Bottom of the lowest band, from local energies, in a monoclinic lattice with space group P2₁/c

A particle in the infinite continuum has H = −∇² + V, where

V = −0.8 C₁ − 0.8 C₂ − 0.6 C₃
C₁ = cos x
C₂ = sin x sin y
C₃ = cos y cos z

The coordinates are the phases bᵢ·r of the cell's reciprocal basis, so ∇² = ∂x² + 0.5∂x∂z + 0.75∂y² + 2∂z², with energies in units of ħ²b₁²/2m. Reciprocal vectors G = (h, j, l) have integer entries, and |G|² = h² + 0.5hl + 0.75j² + 2l². Bound the least energy E₀, which is measured from V's mean.

Bounds are rounded outwards (lower ones down, upper ones up). Percentages come from the printed numbers.

Term by term V ≥ −(0.8×1 + 0.8×1 + 0.6×1) = −2.2, and subdividing the cell proves V ≥ v = −1.42. To improve on E₀ ≥ −1.42, write H = (∇ + ∇S)†·(∇ + ∇S) + ε, with S real and periodic. Here ε = V + ∇²S − |∇S|² is the local energy of exp(−S). The first term is nonnegative and annihilates exp(−S), so min ε ≤ E₀ ≤ max ε (Barta).

Build S from C₁, C₂ and C₃. Each symmetrized wave C below has −∇²C = tC, so its coefficient in ∇Cᵢ·∇Cⱼ is that in CᵢCⱼ times (tᵢ + tⱼ − t)/2.

wave | t | size at most
C₁ | 1 | 1
C₂ | 1.75 | 1
C₃ | 2.75 | 1
C₄ = cos 2y | 3 | 1
C₅ = cos(x − z) cos y | 3.25 | 1
C₆ = cos 2x | 4 | 1
C₇ = cos(x + z) cos y | 4.25 | 1
C₈ = sin 2x sin y | 4.75 | 1
C₉ = sin(x − z) sin 2y | 5.5 | 1
C₁₀ = sin(x + z) sin 2y | 6.5 | 1
C₁₁ = cos 2x cos 2y | 7 | 1
C₁₂ = cos 2z | 8 | 1
C₁₃ = cos 2y cos 2z | 11 | 1

C₁² = 1/2 + (1/2) C₆, so |∇C₁|² = 1/2 − (1/2) C₆
C₁C₂ = (1/2) C₈, so ∇C₁·∇C₂ = −(1/2) C₈
C₁C₃ = (1/2) C₅ + (1/2) C₇, so ∇C₁·∇C₃ = (1/8) C₅ − (1/8) C₇
C₂² = 1/4 − (1/4) C₄ − (1/4) C₆ + (1/4) C₁₁, so |∇C₂|² = 7/16 − (1/16) C₄ + (1/16) C₆ − (7/16) C₁₁
C₂C₃ = (1/4) C₉ + (1/4) C₁₀, so ∇C₂·∇C₃ = −(1/8) C₉ − (1/4) C₁₀
C₃² = 1/4 + (1/4) C₄ + (1/4) C₁₂ + (1/4) C₁₃, so |∇C₃|² = 11/16 + (5/16) C₄ − (5/16) C₁₂ − (11/16) C₁₃

For S = s₁C₁ + s₂C₂ + s₃C₃, ε has mean −0.5 s₁² − 0.4375 s₂² − 0.6875 s₃², and its terms include C₁ times −0.8 − s₁, C₂ times −0.8 − 1.75 s₂ and C₃ times −0.6 − 2.75 s₃.

The coefficients −0.8, −16/35 and −12/55 would make ∇²S cancel V. Tuned for a term-by-term estimate, S = −0.22 C₁ − 0.45 C₂ − 0.22 C₃ gives
ε = −0.14606875 − 0.58 C₁ − 0.0125 C₂ + 0.005 C₃ − 0.00246875 C₄ − 0.0121 C₅ + 0.01154375 C₆ + 0.0121 C₇ + 0.099 C₈ + 0.02475 C₉ + 0.0495 C₁₀ + 0.08859375 C₁₁ + 0.015125 C₁₂ + 0.033275 C₁₃.
The waves add up to at most 0.9460 in size, so E₀ ≥ −1.093.

Tuned for the true minimum, S = −0.43 C₁ − 0.31 C₂ − 0.19 C₃ gives
ε = −0.1593125 − 0.37 C₁ − 0.2575 C₂ − 0.0775 C₃ − 0.005275 C₄ − 0.020425 C₅ + 0.08644375 C₆ + 0.020425 C₇ + 0.1333 C₈ + 0.014725 C₉ + 0.02945 C₁₀ + 0.04204375 C₁₁ + 0.01128125 C₁₂ + 0.02481875 C₁₃.
At (0, π/2, 0), ε ≈ −0.493, and subdivision proves −0.512 ≤ ε ≤ 0.47 everywhere.

Since min ε is concave in S, it can be maximized numerically, and then proved by subdivision. The listed waves join S in order of their terms' sizes in the last ε above. The shortfall is measured from the upper end of −0.3609 ≤ E₀ ≤ −0.3608, which Ritz's method and a Schur complement give in 531 fully symmetric functions (the ground state is positive, so it has that symmetry).

waves in S | rounded coefficients of C₁, C₂, C₃ | E₀ ≥ | relative shortfall | time
C₁, C₂ and C₃ | −0.43, −0.31, −0.19 | −0.511 | 42% | 78 ms
+ C₆, C₈ | −0.56, −0.34, −0.19 | −0.473 | 31% | 0.1 s
+ C₁₀, C₁₁, C₁₃ | −0.58, −0.38, −0.21 | −0.428 | 19% | 0.6 s
+ C₄, C₅, C₇, C₉, C₁₂ | −0.59, −0.39, −0.21 | −0.394 | 9.2% | 3.4 s
+ 13 more from the previous row's ε | −0.66, −0.42, −0.21 | −0.373 | 3.4% | 0.9 s

The dual of the first row minimizes the energy over densities subject only to the uncertainty relation ⟨−∇²⟩ ≥ (1/4) ⟨C₁⟩²/⟨1/2 − (1/2) C₆⟩ and those for other mixtures of C₁, C₂ and C₃. These means are uncertified:

mean of | relaxed density | ground state
C₁ | 0.58 | 0.52
C₂ | 0.15 | 0.17
C₃ | 0.28 | 0.10
−∇² | 0.24 | 0.25

Second-order perturbation theory gives −0.8²×(1/2)/1 − 0.8²×(1/4)/1.75 − 0.6²×(1/4)/2.75 ≈ −0.4442, which is provably too low, by about 23% of |E₀|.